A moment bootstrap for the Hubbard model on a chain with four-rings, hexagons and five sites per cell at n = 1

Spin-½ electrons move on an infinite one-dimensional lattice with sites A, B, C, D and E in each cell. Each cell's bonds, with the far end's cell offset in brackets, are of four types:
  α: A–B
  β: A–C, A–E(1)
  γ: B–E, B–C(1)
  δ: D–E, D–C(1)
Coordination numbers are 3 for A, B, C and E, and 2 for D.

  H = −Σ_bonds t T_ij + Σ_sites (U/2) q_i²,

with T_ij = Σ_σ (c†_iσ c_jσ + h.c.) and q_i = n_i − 1. Here t = 1 and U = 12. There is n = 1 electron per site, and e is the ground-state energy per site. Which families of operators raise the lower bound on e most?

Bounds on e are rounded outwards (lower ones down, upper ones up). Gaps and percentages come from the rounded bounds.

For any operators O_a, the matrix ⟨O_a† O_b⟩ is positive semidefinite. The expectation values (moments) of a ground state averaged over the symmetries of H, particle–hole included, obey this. So the least energy of all symmetric moments that do, and that have the given density, is a lower bound, which a sum of squares certifies. Sites are named by position, so B1 is site B of cell 1. The equations of motion
  [c↑(A0), H] = 12(n↓(A0) − ½) c↑(A0) − [c↑(B0) + c↑(C0) + c↑(E1)],
  [c↑(B0), H] = −[c↑(A0) + c↑(E0) + c↑(C1)] + 12(n↓(B0) − ½) c↑(B0),
  [c↑(C1), H] = −[c↑(B0) + c↑(D0) + c↑(A1)] + 12(n↓(C1) − ½) c↑(C1)
suggest which O to try.

Positive density matrices on single bonds, kept throughout, give e ≥ −1.1037. At that optimum the amplitudes g = ⟨c†_i↑ c_j↑⟩ around site A have Σg² = 3 × 0.341² ≈ 0.349, above Pauli's limit ⟨n↑⟩(1 − ⟨n↑⟩) = 0.500 × 0.500 ≈ 0.250. Operators are taken from windows: those of radius 0 to 2, counted in bonds, around the sites B0 D0 E0 C1 hold 4, 7 and 13 sites. Taking as O every c_i and c†_i in the largest window gives −0.9951. That optimum has Σg² = 3 × 0.2486² ≈ 0.185. The site is empty, spin up, spin down or doubly occupied with probabilities 0.033, 0.467, 0.467 and 0.033, for which Cauchy–Schwarz allows 0.467(√0.033 + √0.033)² ≈ 0.062, so no state has these moments. Adding b_iσ = (2n_i,−σ − 1)c_iσ gives −0.4150. With windows of radius 0, 1 and 2 this bound is −0.7617, −0.5013 and −0.4150.

Upper bounds come from trial states. Uncorrelated sites, filled at random so as to minimize just the on-site terms, have energy 0. A Hartree–Fock state in a doubled cell (local spins up to 0.49, hardly any net spin) gives e ≤ −0.2294. Matrix-product states of bond dimension 16, 40 and 100 give e ≤ −0.2679, −0.2795 and −0.2830. A gap is the distance from a lower bound to −0.2830, relative to the energy 0.2830 gained over the uncorrelated sites.

Each round now tries every remaining family and keeps the best. One-site operators fill the window of radius 2, and the others that of radius 1, which has 7 bonds. Here a pair i, j is a bond; l is two bonds from i; S is the spin. Adjoints and all spin components are included. The 3-site ρ is the density matrix of the sites A0 B0 E0, A0 D1 E1 and B0 D0 E0. A ground state also has ⟨[H, O]⟩ = 0, which is tried for number-conserving O of low degree whose equation needs no new moments. Each entry is the rise of the rounded lower bound, in percent of the distance 0.1320 from −0.4150 to the upper bound, and 0 stands for anything under 0.05.
family | new moments at first | round 1 | round 2 | round 3 | round 4 | round 5 | round 6
{n_i, n_i², S_i, c†_i c_j} | 161 | 0 | 0 | 0 | 0 | 0 | 0
{c_i c_i, c_i c_j} | 51 | 0 | 0 | 0 | 0 | 0 | 0
q_i c_j | 99 | 11.8 | 0.4 | 0.2 | 0.2 | 0.2 | 0.2
S_i c_j | 110 | 58.4 | kept | kept | kept | kept | kept
c†_i c_j c_j | 95 | 1.7 | 0.2 | 0.2 | 0.2 | 0.4 | kept
S_i S_j | 28 | 0 | 0 | 0 | 0 | 0 | 0
S_i b_j | 110 | 52.7 | 9.1 | kept | kept | kept | kept
c†_i c_l | 69 | 0 | 0 | 0 | 0 | 0 | 0
S_i S_l | 43 | 0 | 0 | 0 | 0 | 0 | 0
3-site ρ | 114 | 6.4 | 2.0 | 1.9 | kept | kept | kept
⟨[H, O]⟩ = 0 | 0 | 0 | 0.2 | 0.1 | 0.4 | kept | kept
Most of what S_i b_j offered in round 1 is also supplied by S_i c_j. Most of what q_i c_j offered in round 1 is also supplied by S_i c_j.

In the ladder each row adds to those above it. The last columns are some uncertified means at one optimum. Sums and limits use their unrounded values.
added | moments | largest matrix | seconds for this solve alone | lower bound | gap | q_i² on C and E | T_ij on β | T_ij on γ | T_ij on δ | S_i·S_j on γ | Σg² | its Cauchy–Schwarz limit
bonds only | 28 | 4 | <0.1 | −1.1037 | 290% | 0.134 | 1.365 | 1.365 | 1.365 | −0.649 | 0.349 | 0.116
c_i | 40 | 13 | <0.1 | −0.9951 | 252% | 0.066 | 0.994 | 0.994 | 0.994 | −0.700 | 0.185 | 0.062
b_i | 77 | 26 | <0.1 | −0.4150 | 47% | 0.060 | 0.543 | 0.519 | 0.540 | −0.506 | 0.055 | 0.058
S_i c_j | 187 | 40 | <0.1 | −0.3379 | 19% | 0.056 | 0.496 | 0.403 | 0.453 | −0.343 | 0.048 | 0.052
S_i b_j | 328 | 54 | 0.1 | −0.3259 | 15% | 0.054 | 0.475 | 0.400 | 0.449 | −0.348 | 0.045 | 0.052
3-site ρ | 412 | 54 | 0.2 | −0.3234 | 14% | 0.054 | 0.466 | 0.389 | 0.454 | −0.332 | 0.044 | 0.051
⟨[H, O]⟩ = 0 | 412 | 54 | 0.2 | −0.3229 | 14% | 0.053 | 0.454 | 0.391 | 0.448 | −0.329 | 0.042 | 0.048
c†_i c_j c_j | 540 | 68 | 0.3 | −0.3224 | 14% | 0.051 | 0.445 | 0.383 | 0.447 | −0.329 | 0.041 | 0.047
q_i c_j | 684 | 82 | 0.4 | −0.3221 | 14% | 0.051 | 0.445 | 0.381 | 0.446 | −0.329 | 0.041 | 0.047
all the others at once | 1108 | 82 | 1 | −0.3176 | 12% | 0.052 | 0.433 | 0.402 | 0.439 | −0.347 | 0.038 | 0.045
A spin with three neighbours has Σ_j S_i·S_j ≥ −1.25. In the row 'q_i c_j', site A holds a spin with probability 0.950, which allows −1.188, yet the sum is −1.274. The later rows respect this to 0.01 at that site.

From the bound −0.3221 after round 6, leaving out c_i costs 0.1133; b_i costs 0.0998; S_i c_j costs 0.0156; S_i b_j costs 0.0077; 3-site ρ costs 0.0028; ⟨[H, O]⟩ = 0 costs 0.0008; c†_i c_j c_j costs 0.0005; q_i c_j costs 0.0003.

The gap 0.0346 of the best bound splits among the terms of H by the difference of their uncertified means:
term | coefficient per site | mean in the bound | in the best trial state | part of the gap
q_i² on A | 1.2 | 0.0469 | 0.0464 | −0.0006
q_i² on B | 1.2 | 0.0525 | 0.0461 | −0.0077
q_i² on C and E | 2.4 | 0.0519 | 0.0461 | −0.0139
q_i² on D | 1.2 | 0.0361 | 0.0338 | −0.0028
T_ij on α bonds | −0.2 | 0.4763 | 0.4104 | 0.0132
T_ij on β bonds | −0.4 | 0.4332 | 0.3664 | 0.0267
T_ij on γ bonds | −0.4 | 0.4017 | 0.3714 | 0.0121
T_ij on δ bonds | −0.4 | 0.4388 | 0.4199 | 0.0076

Result: −0.3176 ≤ e ≤ −0.2830, a gap of 12%. The best mean-field energy found, −0.2294, is too high by 0.0536 to 0.0882.